A stack of six layers of electrons

Fermions with the Coulomb interaction fill parallel planes, each with density 1/(πr_s²) and a neutralizing background in that plane, with no tunnelling. In Hartree units, we bound the ground-state energy per particle, ε, for d = 6, 10 and 20.

Layer | Height z | Charge | r_s | Flavours | Principal masses
1 | 0 | −1 | 8 | 2 | 1
2 | d | −1 | 15 | 2 | 2, 8
3 | 2d | −1 | 8 | 4 | 5, 25
4 | 3d | −1 | 10 | 2 | 0.5, 4.5
5 | 4d | −1 | 6 | 2 | 1
6 | 6d | −1 | 15 | 2 | 1

Bounds on ε are rounded outwards (lower ones down, upper ones up). Gaps and the trial's gain come from the printed numbers.

A layer with ν flavours has kinetic energy at least t = 1/(ν m r_s²), and its Fermi sea has the exchange energy −8/(3π√ν r_s), with m the masses' geometric mean and exchange reduced by the ellipse. From above, each layer is independently a sea, a polarized sea or a crystal (a polarized determinant of Gaussians on a triangular lattice). Let x be its share of the particles.

Layer | Share x | t | Exchange | Best state | Kinetic | Potential
1 | 225/1122 | 0.00781 | −0.0750 | crystal | 0.0224 | −0.1179
2 | 64/1122 | 0.000556 | −0.0388 | crystal | 0.00455 | −0.0694
3 | 225/1122 | 0.000349 | −0.0510 | crystal | 0.00714 | −0.1313
4 | 144/1122 | 0.00333 | −0.0558 | crystal | 0.0159 | −0.0943
5 | 400/1122 | 0.0139 | −0.100 | crystal | 0.0352 | −0.1530
6 | 64/1122 | 0.00222 | −0.0400 | crystal | 0.00890 | −0.0663
So Σxt = 0.0072 and ε ≤ −0.103.

From below (Onsager, Lieb–Narnhofer), smear each charge of layer i, and its background, over a ball of radius Rᵢ, and let zᵢⱼ be the layers' distances. By Newton's theorem that can only lower repulsion. The smeared energy is positive, once the self-energies 3x/(5R) are added. A sheet's potential is −2πn|z|, so unsmearing the backgrounds costs xᵢ⟨|zᵢⱼ + h − h′| − zᵢⱼ⟩/r_s,j² for each ordered pair of layers, h and h′ being heights in their balls. Within a layer that's 18xR/(35r_s²). For hollow shells 3/5 and 18/35 become 1/2 and 2/3.

d = 6 | 1 | 2 | 3 | 4 | 5 | 6
R | 8 | 7.7 | 7.3 | 6.7 | 6.1 | 12.3
R/r_s | 1.0 | 0.51 | 0.91 | 0.67 | 1.0 | 0.82
self-energy | 0.0150 | 0.0044 | 0.0165 | 0.0115 | 0.0351 | 0.0028
own background | 0.0129 | 0.0010 | 0.0118 | 0.0044 | 0.0311 | 0.0016
The overlap 4–5 (6.7 + 6.1 > 6) costs 0.0016, 3–4 (7.3 + 6.7 > 6) costs 0.0013, 1–2 (8 + 7.7 > 6) costs 0.0009, 2–3 (7.7 + 7.3 > 6) costs 0.0008 and 5–6 (6.1 + 12.3 > 12) costs 0.0002. The remaining overlaps 1–3, 2–4, 3–5 and 4–6 together cost less than 0.0001. So ε ≥ 0.0072 − 0.0853 − 0.0628 − 0.0049, which certifies −0.146.

d = 10 | 1 | 2 | 3 | 4 | 5 | 6
R | 8.4 | 10.1 | 8.1 | 8.8 | 6.4 | 16.1
R/r_s | 1.1 | 0.67 | 1.0 | 0.88 | 1.1 | 1.1
self-energy | 0.0143 | 0.0034 | 0.0149 | 0.0088 | 0.0334 | 0.0021
own background | 0.0135 | 0.0013 | 0.0131 | 0.0058 | 0.0326 | 0.0021
The overlap 3–4 (8.1 + 8.8 > 10) costs 0.0003, 1–2 (8.4 + 10.1 > 10) costs 0.0003, 2–3 (10.1 + 8.1 > 10) costs 0.0003 and 4–5 (8.8 + 6.4 > 10) costs 0.0002. The remaining overlap 5–6 costs less than 0.0001. So ε ≥ 0.0072 − 0.0769 − 0.0684 − 0.0012, which certifies −0.140.

d = 20 | 1 | 2 | 3 | 4 | 5 | 6
R | 8.6 | 15.7 | 8.6 | 10.8 | 6.5 | 16.2
R/r_s | 1.1 | 1.0 | 1.1 | 1.1 | 1.1 | 1.1
self-energy | 0.0140 | 0.0022 | 0.0140 | 0.0071 | 0.0329 | 0.0021
own background | 0.0139 | 0.0020 | 0.0139 | 0.0071 | 0.0331 | 0.0021
The overlaps 1–2 and 2–3 together cost less than 0.0001. So ε ≥ 0.0072 − 0.0723 − 0.0721 − 0.0001, which certifies −0.138.

ε ≥ | d = 6 | d = 10 | d = 20
equal shells | −0.155 (R = 5.5) | −0.149 (R = 6.2) | −0.148 (R = 6.5)
unequal shells | −0.153 | −0.145 | −0.143
unequal balls | −0.146 | −0.140 | −0.138
best gap/0.110, the trial's gain over Σxt | 39% | 34% | 32%